Eleven strictly correlated electrons in a power-law cloud

In continuous three-dimensional space, eleven electrons have a density ρ ∝ (1 + r²/4)⁻⁵. Pairs at distance d repel with w = 1/d. V is the least mean repulsion of any plan, a joint distribution of the 11 positions with density ρ.

Bounds on V are rounded outwards (lower ones down, upper ones up), and percentages come from the printed numbers unless stated otherwise. Each ⟨1/r⟩_k is rounded up.

A simple plan puts electron k in the k-th concentric shell of unit charge, in a random direction. By Newton's theorem it sees the inner ones as central charges, so V ≤ Σ(k − 1)⟨1/r⟩_k ≤ 1·1.57 + 2·1.25 + 3·1.07 + 4·0.927 + 5·0.820 + 6·0.728 + 7·0.644 + 8·0.563 + 9·0.475 + 10·0.346 ≤ 36.3.

Upper bounds. The mean number N(r) within r is 1, 2, … at r = 0.550, 0.728, 0.875, 1.01, 1.15, 1.30, 1.46, 1.66, 1.92, 2.35. Cut ρ into 2200 thin shells of equal weight, deal them into 200 equally likely configurations, optimize each one's angles and rotate it at random. Placing electrons at N(r) = t, 1 + t, 2 + t, … for 0 < t < 1 gives V ≤ 30.843, the zigzag t, 2 − t, 2 + t, 4 − t, 4 + t, … gives 30.768, and annealing the deal gives 30.756 (11 s).

Lower bounds. Suppose w ≥ g = u(r) + u(r′) + Σ_{l≤L} K_l(r, r′) P_l(cos θ) at all radii and mutual angles θ, where each kernel K_l is positive semidefinite. Summed over all pairs and self-pairs, its term is a sum of squared multipole moments, which average at least those of ρ (zero for l > 0). So V ≥ 10∫ρu + ½∬ρρK₀ − ½Σ∫ρK_l(r, r). A semidefinite program finds g in 20 radial splines, and interval arithmetic checks it everywhere, lowering it slightly where needed. Gaps to the best plan are relative to its repulsion:
L | unknowns | V ≥ | gap | time | g at r = r′ = 1.2
0 | 210 | 23.130 | 25% | 5 s | 0.417
1 | 420 | 29.474 | 4.2% | 8 s | 0.585 + 0.239 cos θ
2 | 630 | 30.465 | 0.95% | 12 s | 0.638 + 0.322 cos θ + 0.101 P₂
3 | 840 | 30.707 | 0.16% | 17 s | 0.668 + 0.375 cos θ + 0.162 P₂ + 0.046 P₃
4 | 1050 | no gain | 0.16% | 20 s | 0.668 + 0.375 cos θ + 0.162 P₂ + 0.046 P₃
Terms of g under 0.0005 in size are left out.

So 30.707 ≤ V ≤ 30.756. What follows is uncertified. In the best plan, multipole fluctuations account for 8% of the unrounded gap (l = 1), 11% (l = 2) and 5% (l = 3). The rest is any other l, w − g on the plan's pairs, and discretization.

The bound's derivative approximates the Kantorovich potential v = δV/δρ; a trap −v would balance the repulsion. The last three columns are averages over the best plan, for an electron at r and for the count within r:
r | N(r) | ρ | v − v(3.4) | r² × outward force | distance to nearest neighbour | count's variance
0.31 | 0.21 | 1.6 | 5.73 | 0.16 | 1.0 | 0.16
0.45 | 0.59 | 1.4 | 5.46 | 0.44 | 0.95 | 0.24
0.68 | 1.70 | 1.0 | 4.89 | 1.27 | 0.97 | 0.55
0.84 | 2.75 | 0.79 | 4.44 | 2.05 | 1.0 | 0.76
0.99 | 3.84 | 0.60 | 4.01 | 2.84 | 1.1 | 0.39
1.1 | 4.64 | 0.48 | 3.70 | 3.41 | 1.1 | 0.63
1.3 | 6.02 | 0.31 | 3.15 | 4.41 | 1.2 | 0.45
1.5 | 7.22 | 0.19 | 2.66 | 5.27 | 1.4 | 0.87
1.7 | 8.18 | 0.12 | 2.21 | 6.01 | 1.4 | 0.75
2 | 9.23 | 0.056 | 1.64 | 6.90 | 1.7 | 0.24
2.7 | 10.42 | 0.010 | 0.657 | 8.20 | 2.2 | 0.34
3.4 | 10.80 | 0.0020 | 0 | 8.85 | 2.8 | 0.16

How closely the rounded series for g follow w at r = r′ = 1.2:
θ | w | L = 1 | L = 2 | L = 4
15° | 3.192 | 0.816 | 1.040 | 1.213
30° | 1.610 | 0.792 | 0.980 | 1.109
45° | 1.089 | 0.754 | 0.891 | 0.966
60° | 0.833 | 0.705 | 0.786 | 0.815
75° | 0.684 | 0.647 | 0.681 | 0.684
90° | 0.589 | 0.585 | 0.588 | 0.587
105° | 0.525 | 0.523 | 0.514 | 0.522
120° | 0.481 | 0.466 | 0.464 | 0.480
150° | 0.431 | 0.378 | 0.422 | 0.430
180° | 0.417 | 0.346 | 0.417 | 0.409

Each program's dual is a relaxed pair distribution. In any plan 11 + 2⟨Σ_{i<j} P_l(cos θ)⟩ is a mean square, but these distributions need to keep it nonnegative only for l ≤ L:
l | L = 1 | L = 2 | L = 4 | plan
1 | 0.3 | 0.05 | 0.1 | 0.1
2 | −40 | 1.8 | 1.3 | 1.3
3 | 25 | −29 | 2.7 | 2.2
4 | 45 | 51 | 6 | 4
5 | −5 | −1.9 | 30 | 32
6 | −10 | 29 | 10 | 10

Some of the plan's configurations, as radii and angles from the outermost, with their repulsion before rounding:
4.7 at 0°, 2.2 at 95°, 1.5 at 138°, 1.4 at 90°, 1.4 at 85°, 1.1 at 34°, 0.99 at 131°, 0.98 at 135°, 0.89 at 57°, 0.88 at 54°, 0.24 at 105°: repulsion 30.2
3.2 at 0°, 2.0 at 83°, 1.7 at 150°, 1.5 at 94°, 1.5 at 92°, 1.1 at 51°, 1.0 at 127°, 0.97 at 128°, 0.80 at 50°, 0.78 at 49°, 0.35 at 126°: repulsion 30.7
2.8 at 0°, 2.3 at 91°, 1.6 at 98°, 1.6 at 97°, 1.3 at 142°, 1.2 at 140°, 1.1 at 67°, 1.1 at 65°, 0.78 at 28°, 0.58 at 84°, 0.42 at 131°: repulsion 30.8
2.3 at 0°, 2.2 at 81°, 1.9 at 140°, 1.9 at 138°, 1.2 at 72°, 1.2 at 71°, 1.0 at 85°, 1.0 at 83°, 0.83 at 132°, 0.55 at 16°, 0.48 at 135°: repulsion 31.0
2.1 at 0°, 2.0 at 94°, 1.9 at 81°, 1.9 at 151°, 1.4 at 81°, 1.3 at 126°, 1.2 at 75°, 0.74 at 54°, 0.72 at 138°, 0.62 at 46°, 0.53 at 119°: repulsion 31.0